Density-matrix conditions for a seven-site cluster with 13 bonds in the Hubbard model

The seven sites have one orbital each, and the 13 bonds are 1–2–3–4–5, 1–4, 1–5, 1–6, 1–7, 2–4, 2–5, 3–5, 4–6 and 4–7. The Hamiltonian is H = −t Σ hᵢⱼ + U Σ nᵢ↑nᵢ↓, where hᵢⱼ = Σσ (c†ᵢσ cⱼσ + h.c.) hops along a bond. Here t = 1 and U = 12, so energies are in units of t.

We bound E₀, the lowest energy of this finite lattice model with six electrons and any spin, by minimizing ⟨H⟩ under conditions that every two-electron density matrix obeys. The dual solutions are verified in interval arithmetic.

Bounds are rounded outwards (lower ones down, upper ones up). Gaps, gains and their percentages come from the printed numbers.

The one-electron levels are −4.076, −1.057, 0, 0.413, 1, 1.565 and 2.156, so six free electrons close a shell below a gap of 0.413. The best determinant found, with Sᶻ = 1, gives E₀ ≤ −3.573 and a Lanczos vector of spin 0 over 1225 determinants gives E₀ ≤ −4.543, a correlation energy of 0.970.

Averaged over spin rotations and the four permutations of the sites that preserve H, the one- and two-electron density matrices have 287 distinct entries, which fix ⟨H⟩ and are tied by ⟨Σnᵢ⟩ = 6 and ⟨c†c(Σnᵢ − 6)⟩ = 0. Condition D asks for ⟨A†A⟩ ≥ 0 for every combination A of products cc, which gives blocks of 28 singlet and 21 triplet pairs. Alone, it lets all 15 electron pairs take the ground state of two electrons with the one-body terms divided by 5. That energy is at least −1.3404 for a singlet and −1.0267 for a triplet, so E₀ ≥ 15×(−1.3404) = −20.1060. This puts 5.23 electrons in one orbital.

Q does the same for c†c†, and G for c†c less a constant, with 49 charge and 49 spin operators. T1 and T2 ask for ⟨A†A + AA†⟩ ≥ 0 with A made of ccc or of c†cc, in which three-electron terms cancel; T2 has 343 spin-½ and 147 spin-3/2 operators. Symmetry splits the blocks further.

conditions | largest block | seconds | E₀ ≥ | gap/correlation energy
DQ | 17 | 0.09 | −7.315 | 286%
DG | 27 | 0.2 | −5.902 | 140%
DQG | 27 | 0.2 | −5.833 | 133%
DQG + T1 | 50 | 0.4 | −5.381 | 86%
DQG + T2 terms within a bond | 50 | 0.2 | −5.721 | 121%
DQG + T2 terms on any two sites | 71 | 0.3 | −5.576 | 106%
DQG + T1 + T2 | 155 | 2.0 | −5.140 | 62%

The optima found violate the missing conditions by these lowest eigenvalues, for A with a unit vector of coefficients over distinct products of spin orbitals.

optimum | Q (singlet, triplet) | G (charge, spin) | T1 (spin ½, 3/2) | T2 (spin ½, 3/2)
D | −1.7, −1.7 | −1.8, −10 | −1.9, −1.9 | −10, −10
DQ | imposed | −0.38, −0.48 | −0.18, −0.13 | −0.55, −0.58
DG | −0.049, ≥ 0 | imposed | −0.092, −0.058 | −0.13, −0.082
DQG | imposed | imposed | −0.073, −0.058 | −0.11, −0.078
DQG + T1 | imposed | imposed | imposed | −0.046, −0.055

A most violated T2 operator at the DQG optimum has 3%, 56% and 41% of its weight on one, two and three sites. Of the 0.693 that T1 and T2 gain together, T1 alone brings 65% and T2 within bonds 16%. Taking one block out of DQG lowers its unrounded bound by 2.236 for D's singlets, 0.532 for G's spin block, 0.160 for G's charge block, 0.070 for Q's singlets and 0.013 for D's triplets, and by under 0.001 for Q's triplets. Some of the uncertified optimal moments compare with the symmetry-averaged trial state's as follows.

moment | DQ | DQG | all five | trial state
⟨n₁⟩ | 0.843 | 0.825 | 0.810 | 0.758
⟨n₂⟩ | 0.835 | 0.850 | 0.850 | 0.864
⟨n₃⟩ | 0.871 | 0.865 | 0.870 | 0.862
⟨n₄⟩ | 0.813 | 0.805 | 0.775 | 0.798
⟨n₆⟩ | 0.902 | 0.903 | 0.923 | 0.927
⟨n₁↑n₁↓⟩ | 0.006 | 0.011 | 0.017 | 0.022
⟨n₂↑n₂↓⟩ | 0.004 | 0.010 | 0.013 | 0.017
⟨n₃↑n₃↓⟩ | 0.005 | 0.009 | 0.011 | 0.012
⟨n₄↑n₄↓⟩ | 0.005 | 0.012 | 0.018 | 0.025
⟨n₆↑n₆↓⟩ | 0.006 | 0.007 | 0.010 | 0.014
⟨h₁₂⟩ | 0.363 | 0.427 | 0.428 | 0.413
⟨h₁₄⟩ | 0.706 | 0.579 | 0.626 | 0.748
⟨h₁₆⟩ | 0.706 | 0.557 | 0.508 | 0.538
⟨h₂₃⟩ | 0.711 | 0.565 | 0.510 | 0.387
⟨h₂₄⟩ | 0.317 | 0.306 | 0.354 | 0.087
⟨S₁·S₂⟩ | −0.064 | −0.104 | −0.116 | −0.030
⟨S₁·S₄⟩ | −0.281 | −0.117 | −0.130 | −0.120
⟨S₁·S₆⟩ | −0.360 | −0.218 | −0.198 | −0.229
⟨S₂·S₃⟩ | −0.368 | −0.202 | −0.186 | −0.035
natural occupation 2 | 1.750 | 1.439 | 1.340 | 1.412
natural occupation 3 | 0.873 | 0.944 | 0.969 | 1.000
natural occupation 4 | 0.798 | 0.845 | 0.815 | 0.966
natural occupation 5 | 0.357 | 0.536 | 0.593 | 0.457

As U varies, the first three rungs give these lower bounds.

U | best determinant | trial spin | E₀ ≤ | DQ | DG | DQG | last gap/correlation energy
−4 | −17.407 | 0 | −17.983 | −61.239 | −18.220 | −18.134 | 26%
1 | −8.721 | 1 | −8.784 | −9.018 | −8.870 | −8.847 | 100%
2 | −7.621 | 0 | −7.871 | −8.508 | −8.091 | −8.065 | 78%
4 | −5.916 | 0 | −6.598 | −7.953 | −7.116 | −7.074 | 70%
8 | −4.384 | 0 | −5.213 | −7.509 | −6.256 | −6.203 | 119%
16 | −3.100 | 1 | −4.175 | −7.204 | −5.715 | −5.628 | 135%